How low can the lattice energy of rigid-ion Gd₂Si₂O₇ be, over all crystal structures?

Ions are modelled as classical hard spheres with central point charges: Gd³⁺ of radius 1 Å, Si⁴⁺ of radius 0.35 Å and O²⁻ of radius 1.4 Å. Two ions that don't overlap have the energy Z_i Z_j/r, with r in Å, so the unit is e²/(4πε₀ Å), about 14.4 eV. The radii only define a model, which needn't reproduce a real compound. Bound E₀, the infimum of the Ewald energy per formula unit over all periodic arrangements with the composition Gd₂Si₂O₇, at any density and with any cell.

Bounds are rounded outwards (lower ones down, upper ones up), and the separate crystals' energies up. Gaps come from the printed bounds, as does the final percentage saved, which is rounded up.

Onsager spreads each charge over its ion's surface. By Newton's theorem no pair energy changes, and the total with the self-energies Z²/(2R) is a nonnegative field energy. So E₀ ≥ −(18/1 + 32/0.35 + 28/1.4)/2 ≈ −(18 + 91.4286 + 20)/2 ≥ −64.8. Shells of like sign may overlap, since that only lowers their repulsion. So the cations' shells can grow by δ if the anions' shrink by δ. The best δ solves 18/(1 + δ)² + 32/(0.35 + δ)² = 28/(1.4 − δ)², and δ = 0.59 gives E₀ ≥ −(18/1.59 + 32/0.94 + 28/0.81)/2 ≈ −(11.3208 + 34.0426 + 34.5679)/2 ≥ −39.97.

The contact distances are Gd–Gd 2, Gd–Si 1.35, Gd–O 2.4, Si–Si 0.7, Si–O 1.75, O–O 2.8, and the radius ratios are 0.71 and 0.25. Each structure type (or its antitype) below has its free parameters tuned within a range and is shrunk until ions touch. Only the nearest shells are listed.
type | O around Gd | O around Si | touching, to 0.5% | volume (Å³) | E, at most
pyrochlore | 2 at 2.40, 6 at 2.90 | 6 at 2.06, 6 at 3.93 | Gd–O | 170 | −28.36
The first is Fd-3m (origin choice 1) with a = 11.09, Gd at (5/8, 5/8, 5/8), Si at (1/8, 1/8, 1/8), O at (0.182, 0, 0) and (1/2, 1/2, 1/2). Separate crystals, Gd₂O₃ (corundum type, −10.427) + 2 SiO₂ (ideal cristobalite type, −10.179 each), give −30.78, which is lower.
The pyrochlore type lies 11.61 above the better smearing bound. No shells overlap in it, so all of that is field energy.

More generally, replace each pair energy by a smooth h_ij(r) that is no larger beyond contact. If the matrix of Fourier transforms ĥ_ij(k) is positive semidefinite, the sum of h over all pairs and self-pairs is a sum of squares over k, so E₀ ≥ −[2h_GdGd(0) + 2h_SiSi(0) + 7h_OO(0)]/2. A semidefinite program takes h_ij as a Gaussian-smoothed pair energy plus a polynomial in r² times a Gaussian, and interval arithmetic verifies it. Its dual is the relaxed optimum, a set of neighbour shells (uncertified, and counted only above 0.02 neighbours) that no crystal need have. Gaps are relative to the best lattice energy found.
method | O touching Gd | O touching Si | h_GdGd(0), h_SiSi(0), h_OO(0) | lower bound | gap | seconds (per Gaussian width)
ionic radii | – | – | 9.000, 45.714, 2.857 | −64.8 | 111% | –
shifted radii | – | – | 5.660, 17.021, 4.938 | −39.97 | 30% | –
degree 3 | 5.68 | 7.15 | 4.753, 12.370, 4.889 | −34.24 | 11% | 1.7
degree 7 | 4.3 | 6.57 | 4.526, 11.949, 4.749 | −33.10 | 7.5% | 3.5
degree 15 | 4.42 | 6.45 | 4.524, 11.952, 4.727 | −33.03 | 7.3% | 6.1
degree 23 | 4.42 | 6.45 | 4.523, 11.950, 4.727 | −33.02 | 7.3% | 7.5
So −33.02 ≤ E₀ ≤ −30.78.

nearest shells | relaxed optimum | pyrochlore type
Gd around Gd | 7.31 at 4.32, 13.5 at 7.65 | 6 at 3.92, 12 at 6.79
Si around Gd | 2.86 at 3.69, 7.51 at 5.81 | 6 at 3.92, 6 at 5.54
O around Gd | 4.42 at 2.40, 10.4 at 4.20 | 2 at 2.40, 6 at 2.90
Si around Si | 9.19 at 3.09, 3.41 at 3.72 | 6 at 3.92, 12 at 6.79
O around Si | 6.45 at 1.75, 23.5 at 3.54 | 6 at 2.06, 6 at 3.93
O around O | 12.4 at 2.80, 12.6 at 4.31 | 3.43 at 2.85, 3.43 at 2.97
Without the hard cores between like charges, the bound falls to −35.79, and the optimum has O–O pairs at 2.13.

So forming Gd₂Si₂O₇ from the separate crystals above can save at most 7.3% of their lattice energy.